Ground-state phase diagram of the hard-core lattice gas on the trellis lattice

The infinite trellis lattice has sites (0,0), (0,1), repeated with periods (2,0) and (1,2), with metric R² = x² + 3y². Each site has an occupation n = 0 or 1, and H = Σ V nᵢnⱼ − Σ μ nᵢ, counting each pair once, with couplings labelled by symmetry class. No two particles may form a pair of class 1.

class | R² | example | pairs per site
1 | 3 | (0,0) to (0,1) | 1/2
2 | 4 | (1,−1) to (0,0) | 1
2′ | 4 | (0,0) to (2,0) | 1
4 | 12 | (3,−1) to (0,0) | 1

Bound the ground-state energy per site, E₀, for all real V₂, V₂′, V₄ and μ.

With spatial averages θ = ⟨n⟩ and P = ⟨nᵢnⱼ⟩, the energy per site is E = −μθ + V₂P₂ + V₂′P₂′ + V₄P₄. An inequality that holds in every state of a small cluster can be averaged over all the cluster's symmetry images. That makes it a linear constraint on these moments in any configuration, periodic or not. Below, a, b, c, … are the values on a cluster's sites, in order, and brackets give the classes of their pairs.

On the pair a (0,0), b (0,1) [excluded], L₁ = ⟨(1−a)(1−b)⟩ = 1 − 2θ ≥ 0.
On the equilateral triangle a (1,−1), b (0,0), c (2,0) [ab, ac in class 2; bc in 2′], the integer N = b+c−a has ⟨N⟩ = θ and ⟨N²⟩ = 3θ − 4P₂ + 2P₂′, so N(N−1) ≥ 0 gives L₂ = θ − 2P₂ + P₂′ ≥ 0.
On (1,−1), (−2,0), (0,0) [ac in 2; bc in 2′; ab in 4], (a+b−c)(a+b−c−1) ≥ 0 gives L₃ = θ − P₂ − P₂′ + P₄ ≥ 0.
On the sites of L₃, (b+c−a)(b+c−a−1) ≥ 0 gives L₄ = θ − P₂ + P₂′ − P₄ ≥ 0.
On the sites of L₃, (a−b+c)(a−b+c−1) ≥ 0 gives L₅ = θ + P₂ − P₂′ − P₄ ≥ 0.
On the sites of L₃, (a+b+c−1)(a+b+c−2) ≥ 0 gives L₆ = 1 − 3θ + P₂ + P₂′ + P₄ ≥ 0.
On the sites of L₂, (a+b+c−1)(a+b+c−2) ≥ 0 gives L₇ = 1 − 3θ + 2P₂ + P₂′ ≥ 0.
On the rhombus a (−1,−1), b (1,−1), c (0,0), d (2,0) [ac, bc, bd in 2; ab, cd in 2′; ad in 4], N = a+b+c+d has ⟨N⟩ = 4θ and ⟨N²⟩ = 4θ + 6P₂ + 4P₂′ + 2P₄, so (N−1)(N−2) ≥ 0 gives L₈ = 1 − 4θ + 3P₂ + 2P₂′ + P₄ ≥ 0.

These, with the obvious P₂ ≥ 0, P₂′ ≥ 0 and P₄ ≥ 0, enclose a polytope with 9 vertices. As E is linear, its least value at a vertex bounds E₀ from below.

vertex | k with Lₖ = 0 | θ | P₂ | P₂′ | P₄ | E
I | 1, 3, 5, 6, 7, 8 | 1/2 | 0 | 1/2 | 0 | (V₂′ − μ)/2
II | 2, 3, 4, 5 | 0 | 0 | 0 | 0 | 0
III | 1, 2, 3, 4, 5 | 1/2 | 1/2 | 1/2 | 1/2 | (V₂ + V₂′ + V₄ − μ)/2
IV | 1, 2, 4, 6, 7, 8 | 1/2 | 1/4 | 0 | 1/4 | (V₂ + V₄ − 2μ)/4
V | 8 | 1/4 | 0 | 0 | 0 | −μ/4
VI | 1, 2, 3, 6 | 1/2 | 1/3 | 1/6 | 0 | (2V₂ + V₂′ − 3μ)/6
VII | 4, 5, 7, 8 | 1/3 | 0 | 0 | 1/3 | (V₄ − μ)/3
VIII | 2, 6, 8 | 2/5 | 1/5 | 0 | 0 | (V₂ − 2μ)/5
IX | 1, 4, 5, 7 | 1/2 | 1/6 | 1/6 | 1/2 | (V₂ + V₂′ + 3V₄ − 3μ)/6

Periodic structures realize these:
I: particles only where y ≡ 1 mod 2 (2-site cell).
II: the empty lattice.
III: particles only where x + y ≡ 0 mod 2 (4-site cell).
IV: particles only where 2x − y ≡ 0, 3 mod 8 (4-site cell).
V: particles only where 2x − y ≡ 0 mod 8 (4-site cell).
VI: particles only where 2x + 3y ≡ 0, 1, 5 mod 6 (6-site cell).
VII: particles only where 2x − y ≡ 0, 1 mod 6 (6-site cell).
VIII: particles only where 4x + y ≡ 0, 3, 4, 9 mod 10 (10-site cell).
IX: particles only where x + 3y ≡ 0, 1, 2 mod 6 (12-site cell).

As all 9 are realized, the bound is always exact. A realized vertex is a ground state wherever no adjacent vertex (in brackets) is lower, for example:
VII: 3V₂′ ≥ 2V₄ + μ (I), μ ≥ V₄ (II), 3V₂ ≥ V₄ + 2μ (IV), μ ≥ 4V₄ (V), V₂ + V₂′ + V₄ ≥ μ (IX).
VIII: 5V₂′ ≥ 2V₂ + μ (I), 2μ ≥ V₂ (II), V₂ + 5V₄ ≥ 2μ (IV), 3μ ≥ 4V₂ (V), 4V₂ + 5V₂′ ≥ 3μ (VI).
IX: 2V₂′ ≥ V₂ + 3V₄ (I), V₂ + V₂′ ≥ 0 (III), V₂ ≥ 2V₂′ + 3V₄ (IV), μ ≥ V₂ + V₂′ + V₄ (VII).

The last table starts from the box in which each moment has its own range, and admits the Lₖ by cluster size. It counts the region's vertices and those that a structure realizes. The searches whose results were kept took under 0.01 s, with candidate clusters and inequalities already listed.

inequalities | vertices | realized | relative volume
none | 16 | 1 | 196
up to 2 sites | 16 | 1 | 98.2
up to 3 sites | 9 | 8 | 1.05
up to 4 sites | 9 | 9 | 1.00